Two-electron density-matrix bounds for HCPH⁺ with C–P at 3.1 Å, (8e, 8o)

The model geometry is planar Cs, with these bond lengths in Å: C–P 1.55; C–H1 1.07; P–H2 1.38. Angles: H1–C–P 159°, H2–P–C 150°. Dihedral: H1–C–P–H2 180°. From there C–P is set to 3.1 Å, the pieces moving rigidly. H is the Coulomb Hamiltonian of 8 electrons in the 8 natural orbitals of a ¹A′ CASSCF/cc-pVDZ solution, with 7 inner orbitals (6 a′, 1 a″) kept full. This finite model is defined by its integrals in double precision, and its lower bounds say nothing about the continuum.

Orbitals (Cs labels; main atomic weights):
1 (a′): σ(C–H1); H1 1s 41%, C 2p 34%
2 (a′): σ(C–P); P 3s 39%, C 2s 24%, P 3p 19%
3 (a′): σ*(C–P); C 2s 37%, P 3s 28%, C 2p 21%
4 (a″): π(C–P); P 3p 53%, C 2p 47%
5 (a″): π*(C–P); C 2p 52%, P 3p 47%
6 (a′): in-plane π*(C–P); P 3p 60%, C 2p 28%, non-valence 10%
7 (a′): in-plane π(C–P); C 2p 67%, P 3p 24%
8 (a′): σ*(C–H1); H1 1s 54%, C 2p 29%

The determinant Φ with occupations |22220000⟩ lies at −379.0647 hartree. E is H's lowest singlet eigenvalue, in millihartree (mEh) from there, and −E will be called the correlation energy. How closely does each positivity condition bound E, and what does it forbid?

Energy bounds are rounded outwards (lower ones down, upper ones up). The gaps and percentages that follow come from the printed numbers, and are rounded down where marked ≥.

⟨H⟩ is linear in the one- and two-electron density matrices (the moments), so its minimum under conditions that every state obeys is a lower bound, here certified in interval arithmetic. The minimizing moments are called the optimum. With annihilators a, occupations n = a†a and their total N, ⟨B†B⟩ ≥ 0 for any linear combination B of monomials aa (D), a†a† (Q) or a†a (G). For aaa (T1) or a†aa (T2), the three-electron terms cancel in ⟨B†B + BB†⟩ ≥ 0. The moments are spin-invariant, and obey the sum rules ⟨X(N − 8)⟩ = ⟨XS_z⟩ = 0 for X = 1 or a†a. So the 8 electrons form 10 singlet and 18 triplet pairs, as do the 8 holes. The 616 distinct moments fill blocks of these sizes.
operators | A′ | A″
D, Q, spin 0 | 24 | 12
D, Q, spin 1 | 16 | 12
G, spin 0 | 40 | 24
G, spin 1 | 40 | 24
T1, spin 1/2 | 94 | 74
T1, spin 3/2 | 26 | 30
T2, spin 1/2 | 288 | 224
T2, spin 3/2 | 120 | 104

H couples Φ by V = 174 mEh to a function with occupations |22202000⟩ that lies Δ = 57 above it, so those two alone reach about Δ/2 − √(V² + Δ²/4) = −148. Full CI (924 ¹A′ functions) gives a state Ψ with the leading weights |22220000⟩ 0.550, |22202000⟩ 0.380, |21120110⟩ 0.012, |21102110⟩ 0.0081, |22020200⟩ 0.0067, |22002200⟩ 0.0047 and occupations 1.982, 1.951, 1.931, 1.182, 0.819, 0.064, 0.052, 0.019. With such a weight, Φ may lie well above the Hartree–Fock determinant, which would make relative gaps look smaller. Ψ proves E ≤ −207.249 and is numerically exact, so a lower bound's gap to that is its own slack. Among cheaper upper bounds, CISD (87 functions) gives −181, CISDT (299 functions) gives −182 and CISDTQ (625 functions) gives −206.25.

In the ladder, Pauli caps each spin orbital at one electron. An eigenvalue is the least value of a condition's mean square over B with coefficients of norm 1, and the last column has those below −10⁻⁵ of the next two conditions, at each optimum.
conditions | E ≥ | gap | gap over −E | seconds | eigenvalues
D | −5442 | 5234.751 | 2526% | 0.2 | Q −3.0, G −12
D+Pauli | −3776 | 3568.751 | 1722% | 0.3 | Q −1.0, G −5.7
DQ | −1820 | 1612.751 | 778% | 0.4 | G −3.0, T1 −0.50
DG | −264.3 | 57.051 | 28% | 0.5 | Q −0.13, T1 −0.13
DQG | −234.9 | 27.651 | 13% | 0.5 | T1 −0.034, T2 −0.046
DQG+T1 | −217.39 | 10.141 | 4.9% | 0.9 | T2 −0.015
DQG+T2 | −209.42 | 2.171 | 1.0% | 6.6 | T1 −0.0036
DQG+T1+T2 | −208.763 | 1.514 | 0.73% | 7.0 | –

D alone lets orbital 1 [σ(C–H1)] hold 3.55 electrons, and Pauli closes 32% of the D gap.

The D+Pauli optimum violates Q, for example on orbital 1 [σ(C–H1)]. For B = a†₁↑a†₁↓, B†B = (1−n₁↑)(1−n₁↓) = 1 − n₁↑ − n₁↓ + n₁↑n₁↓ has the mean 0.007 in Ψ, but −0.845 in that optimum. In all, Q closes 55% of the D+Pauli gap. Imposing this inequality alone gives E ≥ −3479, or 15% of the gain from Q.

The DQ optimum violates G, for example on orbitals 4 [π(C–P)] and 5 [π*(C–P)]. Take B₁ = a†₅↑a₄↓ and B₂ = a†₄↑a₅↓.
rounded mean of | Ψ | DQ
B₁†B₁ = n₄↓(1−n₅↑) = n₄↓ − n₄↓n₅↑ | 0.589 | −0.252
B₂†B₂ = (1−n₄↑)n₅↓ = n₅↓ − n₄↑n₅↓ | 0.408 | −0.252
B₁†B₂ = a†₄↓a₅↑a†₄↑a₅↓ = −a†₄↑a†₄↓a₅↓a₅↑ | 0.488 | 1.248
The last column's −0.252 for B₁ is already impossible, and the cross term makes it worse. For B = B₁ − B₂, ⟨B†B⟩ = −0.252 − 0.252 − 2×1.248 = −3.000, against 0.021 in Ψ. In all, G closes 98% of the DQ gap. Imposing this 2×2 block alone gives E ≥ −1807, or 0.8% of the gain from G. All of G on these 2 orbitals gives E ≥ −1800, or 1.3% of that gain.

The DG optimum violates Q, for example on orbitals 2 [σ(C–P)], 3 [σ*(C–P)], 4 [π(C–P)] and 5 [π*(C–P)]. Take B₁ = a†₄↑a†₅↓ and B₂ = a†₂↑a†₃↓.
rounded mean of | Ψ | DG
B₁†B₁ = (1−n₄↑)(1−n₅↓) = 1 − n₄↑ − n₅↓ + n₄↑n₅↓ | 0.001 | 0.027
B₂†B₂ = (1−n₂↑)(1−n₃↓) = 1 − n₂↑ − n₃↓ + n₂↑n₃↓ | 0.013 | 0.022
B₁†B₂ = a₅↓a₄↑a†₂↑a†₃↓ = a†₂↑a†₃↓a₅↓a₄↑ | 0.000 | −0.061
In the last column the cross term's size exceeds the Cauchy–Schwarz limit √(0.027×0.022) = 0.024. For B = B₁ + B₂, ⟨B†B⟩ = 0.027 + 0.022 − 2×0.061 = −0.073, against 0.014 in Ψ. In all, Q closes 52% of the DG gap. Imposing this 2×2 block alone gives E ≥ −263.6, or 2.4% of the gain from Q. All of Q on these 4 orbitals gives E ≥ −254.3, or 34% of that gain.

The DQG optimum violates T1, for example on orbitals 2 [σ(C–P)], 3 [σ*(C–P)], 4 [π(C–P)], 5 [π*(C–P)] and 6 [in-plane π*(C–P)]. Take B₁ = a₆↑a₅↑a₄↑ and B₂ = a₆↑a₃↑a₂↑ (braces are anticommutators).
rounded mean of | Ψ | DQG
{B₁†, B₁} = n₄↑n₅↑n₆↑ + (1−n₄↑)(1−n₅↑)(1−n₆↑) = 1 − n₄↑ − n₅↑ − n₆↑ + n₄↑n₅↑ + n₄↑n₆↑ + n₅↑n₆↑ | 0.001 | 0.006
{B₂†, B₂} = n₂↑n₃↑n₆↑ + (1−n₂↑)(1−n₃↑)(1−n₆↑) | 0.001 | 0.000
{B₁†, B₂} = [n₆↑ + (1−n₆↑)]a†₄↑a†₅↑a₃↑a₂↑ = a†₄↑a†₅↑a₃↑a₂↑ | 0.000 | −0.012
In the last column B₂ has a mean square of about zero, which by Cauchy–Schwarz leaves no room for such a cross term. For B = B₁ + B₂, ⟨B†B + BB†⟩ = 0.006 + 0.000 − 2×0.012 = −0.018, against 0.002 in Ψ. In all, T1 closes 63% of the DQG gap. Imposing this 2×2 block alone gains next to nothing. All of T1 on these 5 orbitals gives E ≥ −233.0, or 11% of the gain from T1.

The DQG optimum violates T2, for example on orbitals 4 [π(C–P)], 5 [π*(C–P)], 6 [in-plane π*(C–P)] and 7 [in-plane π(C–P)]. Take B₁ = a†₇↓a₆↑a₅↑, B₂ = a†₅↓a₅↑a₄↑ and B₃ = a†₆↓a₇↑a₅↑.
rounded mean of | Ψ | DQG
{B₁†, B₁} = n₅↑n₆↑(1−n₇↓) + (1−n₅↑)(1−n₆↑)n₇↓ = n₇↓ + n₅↑n₆↑ − n₅↑n₇↓ − n₆↑n₇↓ | 0.017 | 0.027
{B₂†, B₂} = n₄↑n₅↑(1−n₅↓) + (1−n₄↑)(1−n₅↑)n₅↓ | 0.004 | 0.023
{B₃†, B₃} = n₅↑(1−n₆↓)n₇↑ + (1−n₅↑)n₆↓(1−n₇↑) | 0.017 | 0.014
{B₁†, B₂} = −[n₅↑ + (1−n₅↑)]a†₅↓a†₆↑a₇↓a₄↑ = −a†₅↓a†₆↑a₇↓a₄↑ | 0.000 | −0.014
{B₁†, B₃} = −[n₅↑ + (1−n₅↑)]a†₆↑a†₆↓a₇↓a₇↑ = −a†₆↑a†₆↓a₇↓a₇↑ | −0.012 | −0.017
{B₂†, B₃} = −[n₅↑ + (1−n₅↑)]a†₄↑a†₆↓a₇↑a₅↓ = −a†₄↑a†₆↓a₇↑a₅↓ | 0.000 | −0.015
For B = B₁ + B₂ + B₃, the last column gives ⟨B†B + BB†⟩ = 0.027 + 0.023 + 0.014 − 2×0.014 − 2×0.017 − 2×0.015 = −0.028, against 0.014 in Ψ. In all, T2 closes 92% of the DQG gap. Imposing this 3×3 block alone gives E ≥ −234.7, or 0.8% of the gain from T2. All of T2 on these 4 orbitals gives E ≥ −233.1, or 7.1% of that gain.

The DQG+T1 optimum violates T2, for example on orbitals 5 [π*(C–P)] and 8 [σ*(C–H1)]. For B = a†₈↓a₈↑a₅↑, {B†, B} = n₅↑n₈↑(1−n₈↓) + (1−n₅↑)(1−n₈↑)n₈↓ = n₈↓ + n₅↑n₈↑ − n₅↑n₈↓ − n₈↑n₈↓ has the mean 0.0006 in Ψ, but −0.0012 in that optimum. In all, T2 closes 85% of the DQG+T1 gap. Imposing this inequality alone gives E ≥ −217.28, or 1.3% of the gain from T2. All of T2 on these 2 orbitals gives E ≥ −217.28, or 1.3% of that gain.

The optima's moments, here and above, are uncertified. In this selection, n with no arrow counts both spins, and S is an orbital's spin.
rounded mean of | Ψ | DQG+T1+T2 | DQG+T1 | DQG | DQ
n₁ | 1.982 | 1.980 | 1.969 | 1.968 | 1.000
n₂ | 1.951 | 1.947 | 1.935 | 1.918 | 1.000
n₃ | 1.931 | 1.920 | 1.896 | 1.868 | 1.000
n₄ | 1.182 | 1.222 | 1.228 | 1.282 | 1.000
n₅ | 0.819 | 0.775 | 0.762 | 0.708 | 1.000
n₆ | 0.064 | 0.078 | 0.108 | 0.130 | 1.000
n₇ | 0.052 | 0.058 | 0.080 | 0.099 | 1.000
n₈ | 0.019 | 0.020 | 0.022 | 0.028 | 1.000
a†₅↑a†₅↓a₄↓a₄↑ | −0.488 | −0.473 | −0.443 | −0.413 | −1.248
a†₆↑a†₆↓a₃↓a₃↑ | −0.106 | −0.115 | −0.125 | −0.155 | −0.081
a†₇↑a†₇↓a₃↓a₃↑ | −0.085 | −0.084 | −0.081 | −0.094 | 0.070
S₂·S₃ | −0.018 | −0.018 | −0.012 | −0.013 | 0.012
S₆·S₇ | −0.016 | −0.016 | −0.011 | −0.006 | 0.375

So −208.763 ≤ E ≤ −207.249. CISD provably holds at least 181/234.9 ≥ 77.0% of the correlation energy by DQG, and 181/208.763 ≥ 86.7% by DQG+T1+T2.